A random-field ferromagnet on the honeycomb lattice, repeating every 24 sites

The infinite honeycomb lattice consists of the integer points (x, y) with x − y not divisible by 3, with metric R² = x² + xy + y². Spins σ = ±1 have H = −Σ J σσ′ − Σ η σ, with bonds on the pairs at R² = 1. The couplings have periods (4,4) and (−3,6). A cell's sites are a (1,0), b (0,1), c (2,1), d (0,2), e (1,2), f (3,2), g (−1,3), h (1,3), i (2,3), j (4,3), k (−1,4), l (0,4), m (2,4), n (3,4), o (−2,5), p (0,5), q (1,5), r (3,5), s (−1,6), t (1,6), u (2,6), v (0,7), w (2,7), x (1,8). Two letters name a bond, which may cross into the next cell. Unless listed, J = 1 and η = 0.

Sample 1: η = −1 on b, g, q, r, s, w; η = 1 on j, k, m, n, o, t; η = −2 on i; η = 2 on f, p, x; η = −3 on c, e, l; η = 3 on a, h.
Sample 2: η = −1 on d, s, t; η = 1 on f, o; η = −2 on e, v; η = 2 on c, g, h; η = −3 on i; η = 3 on m, r, w.
Sample 3: η = −1 on k, u; η = 1 on e, j, l, q; η = −2 on w; η = 2 on c, m, r, x; η = −3 on f, p, v; η = 3 on i, s.
Sample 4: η = −1 on p; η = 1 on n; η = −2 on g, k; η = 2 on d, h, i; η = −3 on m.

Bound each sample's ground-state energy per cell, E₀, over all configurations of the infinite lattice.

Per cell, E = −S + 2W, where S is the sum of the strengths |J| and |η|, and W is that sum over the broken (positive) terms. A path of bonds between opposite fields, written [a…b], must break a bond or an end's field. If such paths are weighted so that those through each term add to at most its strength, their total weight is at most W. Those tried here repeat no letter and have at most 6 terms.

Sample 1 has S = 71. Its shortest candidates have 3 terms ([ab], [as], [eh], [fi], [gk], [hi], [hl], [im], [kl], [lp], [mq], [nr], [pq], [ps], [qt], [wx]), and the best weights give W ≥ 11. Breaking ab, eh, hl, lp, nr, wx, i, k, q, s in every cell (a single letter is a field) would pay for these, but gives [asc] no break. Allowing up to 4, 5 terms (38, 105 candidates) gives 14, 15.
The certificate puts weight 1 on [eh], [fi], [hl], [hi], [kl], [lp], [mq], [ps], [wx], [asc], [brn], [cvf], [gko], [rut], [abde]. So E₀ ≥ −71 + 2·15 = −41.
Setting σ = +1 only on a, f, h, i, j, k, m, n, o, x breaks ab, as, eh, fv, gk, hl, kl, mq, nr, wx, i, p, t, so W = 15 and E₀ = −41. The shortest paths proved 73% of W. A ground state can break terms with spare strength only at zero density, and here these are ao, ce, dg, fx, gw, im, jn, jo, jx, mn, pq, qt, tv, uw, a, c, e, j, x.

Sample 2 has S = 63. Its shortest candidates have 3 terms ([ce], [cs], [cv], [dg], [eh], [fi], [fv], [hi], [im]), and the best weights give W ≥ 7. Breaking dg, eh, hi, im, c, f in every cell would pay for these, but gives [dbr] no break. Allowing up to 4, 5 terms (20, 44 candidates) gives 9, 10.
The certificate puts weight 1 on [ce], [cv], [dg], [eh], [fi], [hi], [im], [mqt], [oas], [vtuw]. So E₀ ≥ −63 + 2·10 = −43.
Setting σ = +1 on the whole cell breaks d, e, i, s, t, v, so W = 10 and E₀ = −43. The shortest paths proved 70% of W.

Sample 3 has S = 67. Its shortest candidates have 3 terms ([cv], [fi], [fx], [kl], [lp], [pq], [ps], [ru], [wx]), and the best weights give W ≥ 8. Breaking cv, fi, fx, pq, ps, ru, wx, l in every cell would pay for these, but gives [jok] no break. Allowing up to 4, 5 terms (24, 55 candidates) gives 10, 11.
The certificate puts weight 1 on [cv], [fi], [fx], [lp], [ps], [pq], [ru], [wx], [jok], [edgw], [mqtv]. So E₀ ≥ −67 + 2·11 = −45.
Setting σ = −1 only on f, p, t, u, v, w breaks cv, fi, fx, gw, lp, pq, ps, qt, ru, wx, k, so W = 11 and E₀ = −45. The shortest paths proved 73% of W.

Sample 4 has S = 51. Its shortest candidates have 3 terms ([dg], [im], [mn]), and the best weights give W ≥ 3. Breaking dg, im, mn in every cell would pay for these, but gives [hlp] no break. Allowing up to 4, 5, 6 terms (7, 14, 33 candidates) gives 4, 4, 7.
The certificate puts weight 1 on [dg], [im], [mn], [hlk], [dbaok], [gwxfi], [hecsp]. So E₀ ≥ −51 + 2·7 = −37.
Setting σ = −1 on the whole cell breaks d, h, i, n, so W = 7 and E₀ = −37. The shortest paths proved 43% of W. Strength is spare on as, br, cv, de, fv, gk, hi, jn, jo, jx, lp, mq, nr, pq, qt, ru, tu, tv, uw, m.

All this took 0.1 s, with the cell's paths already listed.